A spin glass with local fields on the honeycomb lattice, repeating every 32 sites

The infinite honeycomb lattice consists of the integer points (x, y) with x − y not divisible by 3, with metric R² = x² + xy + y². Spins σ = ±1 have H = −Σ J σσ′ − Σ η σ, with bonds on the pairs at R² = 1. The couplings have periods (4,4) and (−4,8). A cell's sites are a (1,0), b (0,1), c (2,1), d (0,2), e (1,2), f (3,2), g (−1,3), h (1,3), i (2,3), j (4,3), k (−1,4), l (0,4), m (2,4), n (3,4), o (−2,5), p (0,5), q (1,5), r (3,5), s (−2,6), t (−1,6), u (1,6), v (2,6), w (−3,7), x (−1,7), y (0,7), z (2,7), A (−2,8), B (0,8), C (1,8), D (−1,9), F (1,9), G (0,10). Two letters name a bond, which may cross into the next cell. Unless listed, J = 1 and η = 0.

Sample 1: J = −1 on yB; η = 1 on m, p, t; η = −2 on f, r; η = 2 on b, s, y.
Sample 2: J = −1 on eh, gk, gz; η = −1 on o, u, G; η = 1 on f, l, n, p; η = −2 on a, w, y; η = 2 on g, m, z, A.
Sample 3: J = −1 on aw, ko, oF, pt, zC, BC; η = −1 on c; η = 1 on i, n, p, q, u; η = −2 on a, g, o, z, G; η = 2 on d, e, l, A.
Sample 4: J = −1 on ab, br, gk, ko, lp, os, oF, rv, uy, FG; η = −1 on b, u, w; η = 1 on d, k; η = −2 on j, p, x, z; η = 2 on f, g, n, q, s, B.

Bound each sample's ground-state energy per cell, E₀, over all configurations of the infinite lattice.

Per cell, E = −S + 2W, where S is the sum of the strengths |J| and |η|, and W is that sum over the broken (positive) terms. A loop with a negative product of J, or a path [a…b] with a negative product of J and its two end fields, must break one of these terms. If such loops and paths are weighted so that those through each term add to at most its strength, their total weight is at most W. Those tried here repeat no letter, paths have at most 6 terms, and loops must close in the infinite lattice.

Sample 1 has S = 61. Its shortest candidate has 3 terms ([br]), and the best weights give W ≥ 1. Breaking br in every cell would pay for it, but gives [fim] no break. Allowing up to 4, 5, 6 terms (3, 4, 16 candidates) gives 2, 3, 5.
The certificate puts weight 1 on [br], [fim], [rvuy], cAxyBD, [fGFos]. So E₀ ≥ −61 + 2·5 = −51.
Setting σ = +1 on the whole cell breaks yB, f, r (a single letter is a field), so W = 5 and E₀ = −51. The shortest loops and paths proved 20% of W.

Sample 2 has S = 69. Its shortest candidates have 3 terms ([aA], [fG], [gz]), and the best weights give W ≥ 3. Breaking aA, fG, gz in every cell would pay for these, but gives [gkl] no break. Allowing up to 4, 5, 6 terms (12, 37, 74 candidates) gives 7, 21/2, 12.
The certificate puts weight 1 on [aA], [fG], [gkl], [mqu], [yxA], [mnjw], [oFCz], [ptsw], cehifD; 1/2 on [gz], [abdg], [abrn], [yuvz], bdgzvr, [nrvuy]. So E₀ ≥ −69 + 2·12 = −45.
Setting σ = +1 on the whole cell breaks eh, gk, gz, a, o, u, w, y, G, so W = 12 and E₀ = −45. The shortest loops and paths proved 25% of W. A ground state can break terms with spare strength only at zero density, and here these are aw, cA, de, hl, im, jG, ko, lp, os, pq, tx, yB, BC, BD, FG.

Sample 3 has S = 72. Its shortest candidates have 3 terms ([aA], [cA], [ce], [dg]), and the best weights give W ≥ 3. Breaking aA, dg, c in every cell would pay for these, but gives [abd] no break. Allowing up to 4, 5, 6 terms (14, 31, 75 candidates) gives 8, 9, 11.
The certificate puts weight 1 on [aA], [ce], [dg], [abd], [gkl], [ifG], [oFG], [ptxA], [quvz], [njwso], [uyBCz]. So E₀ ≥ −72 + 2·11 = −50.
Setting σ = −1 only on a, g, o, s, t, z breaks ab, aA, dg, gk, sw, tx, vz, BC, c, G, so W = 11 and E₀ = −50. The shortest loops and paths proved 27% of W.

Sample 4 has S = 73. Its shortest candidates have 3 terms ([bd], [gk], [gz], [jn], [pq], [qu], [sw]), and the best weights give W ≥ 7. Breaking bd, gk, gz, jn, pq, qu, sw in every cell would pay for these, but gives [baw] no break. Allowing up to 4, 5, 6 terms (19, 35, 90 candidates) gives 11, 12, 13.
The certificate puts weight 1 on [gz], [jn], [pq], [qu], [baw], [jws], [pts], [xyB], [zCB], [dbrn], dehlkg, [fDcAx], [fGFok]. So E₀ ≥ −73 + 2·13 = −47.
Setting σ = −1 only on a, b, j, o, p, t, u, v, w, x, z, A, G breaks ab, bd, cA, fG, gk, gz, jn, pq, qu, st, sw, xy, zC, so W = 13 and E₀ = −47. The shortest loops and paths proved 54% of W. Strength is spare on aA, ce, fi, hi, im, jG, lp, mn, mq, os, rv, tx, uv, uy, vz, BD, CF, g.

All this took 0.3 s, with the cell's loops and paths already listed.